A massless particle in a potential that changes its power: local-energy bounds for a nonlocal operator

In the continuum in three dimensions (ħ = c = 1), H = |p| + V(r), where |p| = √(−∇²) and V = 0.5r²/(1 + r). Bound the lowest level E for ℓ = 0, ℓ = 1 and ℓ = 3. Gaps are relative to the kinetic energy.

Bounds are rounded outwards (lower ones down, upper ones up). Gaps come from the printed numbers.

Dividing out r^ℓ turns each sector into the radial problem in D = 3 + 2ℓ dimensions. The kernel of |p| is negative off the diagonal, so Barta's inequality survives: E ≥ inf L, with L = V + (|p|ψ)/ψ, for any positive ψ. Take ψ = z^h Q(z), with z = a²/(a² + r²), h = (D + 1)/2 and a polynomial Q. Since z^h is the Poisson kernel, |p| acts on it by a derivative in a, and further derivatives give |p|z^(h+j) = z^h Tⱼ(z)/a, with T₀ = 2hz − 1 and Tⱼ₊₁ = Tⱼ + [Tⱼ/2 − (1 − z)(hTⱼ + zTⱼ′)]/(h + j). For each number of terms, a is chosen anew and linear programs choose Q, which is rounded to integers, and interval arithmetic proves each infimum. The tables show L at a few radii, the Ritz upper bound from the same functions, and the gap between the two bounds.

For ℓ = 0, D = 3, and the recursion starts with T₀ = −1 + 4z, T₁ = −1/4 − 2z + 6z², T₂ = −1/8 − z/2 − 3z² + 8z³ and T₃ = −5/64 − z/4 − 3z²/4 − 4z³ + 10z⁴.
- a = 2.5 and Q = 1 give L = V + (−2 + 8z)/5 ≥ 1.2, tightest at r = 0. This ψ has ⟨|p|⟩ = 3/5 and ⟨V⟩ ≈ 0.74467.
- a = 3 and Q = 1 + 600z give L = V + (−151 − 1196z + 3600z²)/(3Q) ≥ 1.249, tightest at r = 0.
- a = 3 and Q = 1 + 575z + 24z² give L = V + (−197 − 1544z + 4504z² + 256z³)/(4Q) ≥ 1.257, tightest at r ≈ 0 and 2.3.
- a = 2.5 and Q = 1 + 828z − 876z² + 330z³ give L = V + (−3977 − 41488z + 235152z² − 266496z³ + 105600z⁴)/(80Q) ≥ 1.27, tightest at r ≈ 0 and 1.8.
- a = 3 and Q = 2 − 5z + 557z² − 700z³ + 287z⁴ + 5z⁵ give L ≥ 1.2821, tightest at r ≈ 1.5 and 3.1.
terms | L(0.3) | L(1) | L(2) | L(4) | L(10) | lower | upper | gap | lower bound's time
1 | 1.212 | 1.229 | 1.242 | 1.649 | 4.240 | 1.2 | 1.3447 | 20% | 9 ms
2 | 1.264 | 1.290 | 1.264 | 1.423 | 3.060 | 1.249 | 1.2861 | 5.0% | 0.2 s
3 | 1.271 | 1.295 | 1.262 | 1.414 | 3.036 | 1.257 | 1.2860 | 3.9% | 0.2 s
4 | 1.278 | 1.277 | 1.271 | 1.431 | 3.033 | 1.27 | 1.2858 | 2.1% | 0.3 s
6 | 1.2904 | 1.2872 | 1.2841 | 1.2921 | 1.3738 | 1.2821 | 1.28553 | 0.47% | 0.4 s
With up to eight terms Ritz reaches 1.28553, which leaves a gap of 0.47% of the kinetic energy, itself about 0.735.

For ℓ = 1, D = 5, and the recursion starts with T₀ = −1 + 6z, T₁ = −1/6 − 2z + 8z², T₂ = −1/16 − 3z/8 − 3z² + 10z³ and T₃ = −1/32 − 3z/20 − 3z²/5 − 4z³ + 12z⁴.
- a = 2.5 and Q = 1 give L = V + (−2 + 12z)/5 ≥ 1.691, tightest at r ≈ 2.6. This ψ has ⟨|p|⟩ = 1 and ⟨V⟩ ≈ 0.79934.
- a = 2.5 and Q = 7 − 3z give L = V + (−13 + 96z − 48z²)/(5Q) ≥ 1.728, tightest at r ≈ 2.4.
- a = 2 and Q = 16 − 24z + 11z² give L = V + (−203 + 2238z − 3600z² + 1760z³)/(32Q) ≥ 1.745, tightest at r ≈ 2.6.
- a = 2.5 and Q = 1 + 211z − 337z² + 159z³ give L = V + (−9635 − 150468z + 1249728z² − 1922880z³ + 915840z⁴)/(1200Q) ≥ 1.763, tightest at r ≈ 1.3 and 3.0.
- a = 3 and Q = 1 − 9z + 806z² − 1647z³ + 1293z⁴ − 360z⁵ give L ≥ 1.7767, tightest at r ≈ 1.7 and 3.2.
terms | L(0.4) | L(1.2) | L(2.5) | L(5) | L(12) | lower | upper | gap | lower bound's time
1 | 1.997 | 1.878 | 1.693 | 2.163 | 5.238 | 1.691 | 1.7994 | 11% | 10 ms
2 | 1.774 | 1.788 | 1.729 | 2.217 | 5.274 | 1.728 | 1.7992 | 7.1% | 0.2 s
3 | 1.928 | 1.751 | 1.746 | 2.185 | 5.243 | 1.745 | 1.7923 | 4.7% | 0.2 s
4 | 1.961 | 1.767 | 1.772 | 1.985 | 4.283 | 1.763 | 1.7812 | 1.8% | 0.3 s
6 | 1.7913 | 1.7837 | 1.7794 | 1.8507 | 2.341 | 1.7767 | 1.78096 | 0.43% | 0.5 s
With up to eight terms Ritz reaches 1.78096, which leaves a gap of 0.43% of the kinetic energy, itself about 1.00.

For ℓ = 3, D = 9, and the recursion starts with T₀ = −1 + 10z, T₁ = −1/10 − 2z + 12z², T₂ = −1/40 − z/4 − 3z² + 14z³ and T₃ = −1/112 − z/14 − 3z²/7 − 4z³ + 16z⁴.
- a = 3 and Q = 1 give L = V + (−1 + 10z)/3 ≥ 2.439, tightest at r ≈ 3.4. This ψ has ⟨|p|⟩ = 3/2 and ⟨V⟩ ≈ 1.05723.
- a = 3 and Q = 5 − 3z give L = V + (−47 + 560z − 360z²)/(30Q) ≥ 2.48, tightest at r ≈ 3.3.
- a = 2.5 and Q = 14 − 29z + 17z² give L = V + (−461 + 7750z − 15960z² + 9520z³)/(100Q) ≥ 2.504, tightest at r ≈ 3.4.
- a = 3 and Q = 1 + 191z − 377z² + 208z³ give L = V + (−3509 − 81930z + 933480z² − 1710800z³ + 931840z⁴)/(840Q) ≥ 2.518, tightest at r ≈ 3.6.
- a = 4 and Q = 261 − 3160z + 13726z² − 17886z³ + 9400z⁴ − 1372z⁵ give L ≥ 2.53642, tightest at r ≈ 2.4 and 3.9.
terms | L(0.6) | L(2) | L(4) | L(8) | L(20) | lower | upper | gap | lower bound's time
1 | 2.984 | 2.641 | 2.467 | 3.633 | 9.264 | 2.439 | 2.5573 | 8.4% | 9 ms
2 | 2.612 | 2.584 | 2.518 | 3.675 | 9.288 | 2.48 | 2.5504 | 5.0% | 0.2 s
3 | 3.744 | 2.520 | 2.528 | 3.650 | 9.269 | 2.504 | 2.5449 | 2.9% | 0.3 s
4 | 3.309 | 2.521 | 2.526 | 3.406 | 8.368 | 2.518 | 2.5380 | 1.4% | 0.4 s
6 | 2.5604 | 2.53779 | 2.53647 | 2.688 | 9.516 | 2.53642 | 2.53756 | 0.081% | 0.6 s
With up to eight terms Ritz reaches 2.53755, which leaves a gap of 0.080% of the kinetic energy, itself about 1.41.

The step from ℓ = 0 to ℓ = 1 is between 0.4911 and 0.4989.